Lattice gas on the rhombohedral lattice of chains, with V₁, V₂, V₃ and V₄

The infinite rhombohedral lattice of chains consists of the integer points (x, y, z) with x − y ≡ z mod 3, with metric R² = 10x² + 10xy + 10y² + z². Each site has an occupation n = 0 or 1, and H = Σ V nᵢnⱼ, counting each pair once, with couplings labelled by symmetry class.

class | R² | example | pairs per site
1 | 9 | (0,0,0) to (0,0,3) | 1
2 | 11 | (0,0,0) to (1,0,1) | 3
3 | 14 | (0,0,0) to (0,1,2) | 3
4 | 26 | (0,0,0) to (1,0,4) | 3

Bound the least energy per site E₀ at each density θ from 0 to 1/2, for (V₁, V₂, V₃, V₄) = (6, 1, 2, 2), (3, 2, 1, 1) and (10, 8, 7, 3).

With spatial averages θ = ⟨n⟩ and P = ⟨nᵢnⱼ⟩, the energy per site is E = V₁P₁ + 3V₂P₂ + 3V₃P₃ + 3V₄P₄. An inequality that holds in every state of a small cluster can be averaged over all the cluster's symmetry images. That makes it a linear constraint on these moments in any configuration, periodic or not. Below, a, b, c, … are the values on a cluster's sites, in order, and brackets give the classes of their pairs. Coexisting domains of two structures attain the chord between their points (θ, E). Kanamori's method proves a chord to be E₀ by writing E minus the chord as a sum of nonnegative terms.

For (6, 1, 2, 2), E = 6P₁ + 3P₂ + 6P₃ + 6P₄. A search of periodic cells suggests these structures, with moments (θ, P₁, P₂, P₃, P₄):
I: the empty lattice; (0, 0, 0, 0, 0); E = 0
II: particles only where z ≡ 0 mod 5 (5-site cell, space group R-3m); (1/5, 0, 0, 0, 0); E = 0
III: particles only where z ≡ 0, 1 mod 6 (6-site cell, space group P-3m1); (1/3, 0, 1/6, 0, 0); E = 1/2
IV: particles only where z ≡ 0, 1, 2 mod 7 (7-site cell, space group R-3m); (3/7, 0, 2/7, 1/7, 0); E = 12/7
V: particles only where x + z ≡ 0 mod 2 (2-site cell, space group C2/m); (1/2, 0, 1/3, 1/6, 1/6); E = 3

Chord I–II is exact, as E = 6P₁ + 3P₂ + 6P₃ + 6P₄ ≥ 0.
On the 5-site cluster a (0,1,−1), b (0,0,0), c (1,0,1), d (0,1,2), e (0,0,3) [ad, be in class 1; ab, bc, cd, de in 2; ac, bd, ce in 3; ae in 4], the integer N = a+b+c+d+e has ⟨N⟩ = 5θ and ⟨N²⟩ = 5θ + 4P₁ + 8P₂ + 6P₃ + 2P₄, so (N−1)(N−2) ≥ 0 gives L₁ = 1 − 5θ + 2P₁ + 4P₂ + 3P₃ + P₄ ≥ 0.
Chord II–III is exact, as E − ((15/4)θ − 3/4) = (3/4)L₁ + (9/2)P₁ + (15/4)P₃ + (21/4)P₄ ≥ 0.
On the triangle a (1,0,−2), b (0,0,0), c (0,1,2) [ab, bc in 3; ac in 4], (a+b+c−1)(a+b+c−2) ≥ 0 gives L₂ = 1 − 3θ + 2P₃ + P₄ ≥ 0.
On the parallelogram a (0,1,−1), b (0,0,0), c (0,1,2), d (0,0,3) [ac, bd in 1; ab, cd in 2; bc in 3; ad in 4], N = a+b+c+d has ⟨N⟩ = 4θ and ⟨N²⟩ = 4θ + 4P₁ + 4P₂ + 2P₃ + 2P₄, so (N−1)(N−2) ≥ 0 gives L₃ = 1 − 4θ + 2P₁ + 2P₂ + P₃ + P₄ ≥ 0.
Chord III–IV is exact, as E − ((51/4)θ − 15/4) = (9/4)L₂ + (3/2)L₃ + 3P₁ + (9/4)P₄ ≥ 0.
On (0,0,−3), (0,0,0), (1,0,1) [ab in 1; bc in 2; ac in 4], (a+b+c−1)(a+b+c−2) ≥ 0 gives L₄ = 1 − 3θ + P₁ + P₂ + P₄ ≥ 0.
Chord IV–V is exact, as E − (18θ − 6) = 3L₂ + 3L₄ + 3P₁ ≥ 0.

So at chemical potential μ the ground state has θ = 1/5 for 0 < μ < 15/4, θ = 1/3 for 15/4 < μ < 51/4 and θ = 3/7 for 51/4 < μ < 18. A linear program at fixed θ also bounds E₀, starting from the range that the one-site moment leaves each term alone (Fréchet's inequalities). The table gives its bound at the θ of II, III, IV and V as larger clusters are admitted, and the worst gap there, relative to the 9/4 by which V beats a random arrangement with the same θ, which has E = 21/4.

θ | 1/5 | 1/3 | 3/7 | 1/2 | gap
each term alone (Fréchet) | 0 | 0 | 0 | 0 | 133%
plus L on ≤ 3 sites | 0 | 0 | 12/7 | 3 | 22%
plus L on ≤ 4 sites | 0 | 1/2 | 12/7 | 3 | 0
plus L on ≤ 5 sites | 0 | 1/2 | 12/7 | 3 | 0

For (3, 2, 1, 1), E = 3P₁ + 6P₂ + 3P₃ + 3P₄. The candidates are:
I: θ = 0, E = 0
II: θ = 1/5, E = 0
VI: particles only where z ≡ 0, 2 mod 7 (7-site cell, space group R-3m); (2/7, 0, 0, 1/7, 0); E = 3/7
VII: particles only where z ≡ 0, 2 mod 5 (5-site cell, space group R-3m); (2/5, 1/5, 0, 1/5, 0); E = 6/5
VIII: particles only where z ≡ 0, 1, 3, 6 mod 8 (8-site cell, space group R-3m); (1/2, 3/8, 1/8, 1/4, 0); E = 21/8

Chord I–II is exact, as E = 3P₁ + 6P₂ + 3P₃ + 3P₄ ≥ 0.
Chord II–VI is exact, as E − (5θ − 1) = L₁ + P₁ + 2P₂ + 2P₄ ≥ 0.
Chord VI–VII is exact, as E − ((27/4)θ − 3/2) = (3/4)L₁ + (3/4)L₃ + (3/2)P₂ + (3/2)P₄ ≥ 0.
On the sites of L₂, (a−b+c)(a−b+c−1) ≥ 0 gives L₅ = θ − 2P₃ + P₄ ≥ 0.
On the sites of L₁, N = a+b+c+d+e has ⟨N⟩ = 5θ and ⟨N²⟩ = 5θ + 4P₁ + 8P₂ + 6P₃ + 2P₄, so (N−2)(N−3) ≥ 0 gives L₆ = 3 − 10θ + 2P₁ + 4P₂ + 3P₃ + P₄ ≥ 0.
Chord VII–VIII is exact, as E − ((57/4)θ − 9/2) = (3/4)L₅ + (3/2)L₆ + (3/4)P₄ ≥ 0.
So θ = 1/5 for 0 < μ < 5, θ = 2/7 for 5 < μ < 27/4 and θ = 2/5 for 27/4 < μ < 57/4.

For (10, 8, 7, 3), E = 10P₁ + 24P₂ + 21P₃ + 9P₄. The candidates are:
I: θ = 0, E = 0
II: θ = 1/5, E = 0
IX: particles only where z ≡ 0 mod 3 (3-site cell, space group P-3m1); (1/3, 1/3, 0, 0, 0); E = 10/3
VII: θ = 2/5, E = 31/5
VIII: θ = 1/2, E = 12

Chord I–II is exact, as E = 10P₁ + 24P₂ + 21P₃ + 9P₄ ≥ 0.
Chord II–IX is exact, as E − (25θ − 5) = 5L₁ + 4P₂ + 6P₃ + 4P₄ ≥ 0.
On a (0,0,−3), b (1,0,−2), c (0,1,−1), d (0,0,0), e (1,0,1), f (0,1,2), g (0,0,3), add these lines, whose means follow the arrows:
  −(a + g) − 2(b + d + f) − 3(c + e) → −14θ
  be + cf → 2P₁
  ab + bc + cd + de + ef + fg → 6P₂
  2ce + ac + bd + df + eg → 6P₃
  ae + bf + cg → 3P₄
Over 2⁷ states the least sum is −4, so L₇ = 4 − 14θ + 2P₁ + 6P₂ + 6P₃ + 3P₄ ≥ 0.
Chord IX–VII is exact, as E − (43θ − 11) = 3L₁ + 2L₇ ≥ 0.
Chord VII–VIII is exact, as E − (58θ − 17) = 3L₆ + 2L₇ ≥ 0.
So θ = 1/5 for 0 < μ < 25, θ = 1/3 for 25 < μ < 43 and θ = 2/5 for 43 < μ < 58. At θ = 2/5 the linear program's bound, with Fréchet's inequalities always kept, drops from 31/5 to 28/5 without L₇. No other single L matters there.

The searches whose results were kept took 0.2 s, with candidate clusters and inequalities already listed.